Charge transfer with three strictly correlated electrons on 7 sites of a triangular lattice

A finite lattice model has three electrons, at most one per site. Along two unit vectors at 60°, the sites are A (0,0), B (0,1), C (3,0), D (4,0), E (2,1), F (3,1), G (4,1):

  A     C D
   B   E F G

The screened pair energy 120 exp(−r/3)/r is rounded to w = 86, 39, 31, 19, 15, 10, 8, 6 at squared distances r² = 1, 3, 4, 7, 9, 13, 16, 21. For 0 ≤ x ≤ 1 the mean occupations are ρ = A 1 − x, B 0.9, C 0.3, D 0.2, E 0.4, F 0.2, G x. A plan is a mixture of configurations (lists of occupied sites) with these means, and V(x) is the least mean repulsion of any plan.

The pair energies are
   B  C  D  E  F  G
A 86 15  8 19 10  6
B    19 10 31 15  8
C       86 86 86 39
D          39 86 86
E             86 31
F                86

Lower bounds. For a potential u on the sites, let c be the least of repulsion minus summed u over the 35 configurations. Averaging over a plan gives V(x) ≥ c + Σ u_i ρ_i(x), a line of slope u_G − u_A. Each u below is optimal at the stated x, and a configuration that attains c is in brackets.
1. At x = 0, u = (66, 80, 26, 10, 42, 17, 0) has c = 120 − 172 = −52 (ABC) and Σuρ = 168 − 66x, so V ≥ 116 − 66x.
2. At x = 1, u = (0, 14, 62, 100, 66, 105, 98) has c = 56 − 164 = −108 (AEG) and Σuρ = 98.6 + 98x, so V ≥ −9.4 + 98x.
3. Lines 1 and 2 cross at x ≈ 0.76, where u = (34, 48, 0, 34, 4, 41, 30) has c = 104 − 116 = −12 (ABD) and Σuρ = 93.8 − 4x, so V ≥ 81.8 − 4x.
4. Lines 1 and 3 cross at x ≈ 0.55, where u = (54, 68, 26, 10, 30, 17, 0) has c = 120 − 148 = −28 (ABC) and Σuρ = 140.4 − 54x, so V ≥ 112.4 − 54x.
5. Lines 2 and 3 cross at x ≈ 0.89, where u = (34, 48, 0, 38, 4, 43, 36) has c = 100 − 118 = −18 (ABG) and Σuρ = 95 + 2x, so V ≥ 77 + 2x.
6. Lines 3 and 4 cross at x ≈ 0.61, where u = (28, 42, 0, 28, 4, 35, 18) has c = 104 − 98 = 6 (ABD) and Σuρ = 80 − 10x, so V ≥ 86 − 10x.

Upper bounds. At both ends, and wherever the highest line changes, a plan attains it:
x = 0: 0.3 ABC + 0.3 ABE + 0.2 ABF + 0.1 ABD + 0.1 ADE costs 0.3·120 + 0.3·136 + 0.2·111 + 0.1·104 + 0.1·66 = 116.
Lines 1 and 4, x = 3.6/12 = 0.3: 0.3 ABC + 0.2 ABF + 0.2 BEG + 0.1 ABD + 0.1 AEG + 0.1 BDE costs 0.3·120 + 0.2·111 + 0.2·70 + 0.1·104 + 0.1·56 + 0.1·80 = 96.2.
Lines 4 and 6, x = 26.4/44 = 0.6: 0.3 BCG + 0.2 ABF + 0.2 BEG + 0.1 ABD + 0.1 AEG + 0.1 BDE costs 0.3·66 + 0.2·111 + 0.2·70 + 0.1·104 + 0.1·56 + 0.1·80 = 80.
Lines 6 and 3, x = 4.2/6 = 0.7: 0.3 BCG + 0.3 BEG + 0.1 ABD + 0.1 ABF + 0.1 AEG + 0.1 BDF costs 0.3·66 + 0.3·70 + 0.1·104 + 0.1·111 + 0.1·56 + 0.1·111 = 79.
Lines 3 and 5, x = 4.8/6 = 0.8: 0.3 BCG + 0.3 BEG + 0.2 BDF + 0.1 ABG + 0.1 AEG costs 0.3·66 + 0.3·70 + 0.2·111 + 0.1·100 + 0.1·56 = 78.6.
Lines 5 and 2, x = 86.4/96 = 0.9: 0.3 BCG + 0.3 BEG + 0.1 AEG + 0.1 BDF + 0.1 BDG + 0.1 BFG costs 0.3·66 + 0.3·70 + 0.1·56 + 0.1·111 + 0.1·104 + 0.1·109 = 78.8.
x = 1: 0.3 BCG + 0.3 BEG + 0.2 BFG + 0.1 BDG + 0.1 DEG costs 0.3·66 + 0.3·70 + 0.2·109 + 0.1·104 + 0.1·156 = 88.6.
Mixing neighbouring plans attains it in between, so V is exact throughout. Its greatest sag below its end-to-end chord is 19.56, and relative to that the largest gap was 68% with 2 lines, 15% with 3, 2.9% with 4 and 2.7% with 5.

At a kink two potentials are optimal, so their difference stops a combination of counts n from fluctuating:
x | slope | in every optimal plan
0.3 | −66 → −54 | n(ABE) = 2
0.6 | −54 → −10 | n(DFG) = 1
0.7 | −10 → −4 | n(G) − n(CE) = 0
0.8 | −4 → 2 | 3n(G) + 2n(D) + n(F) = 3, and also n(DG) = 1
0.9 | 2 → 98 | n(AB) = 1
For any bias b between 2 and 98, V(x) − bx is least at x = 0.9.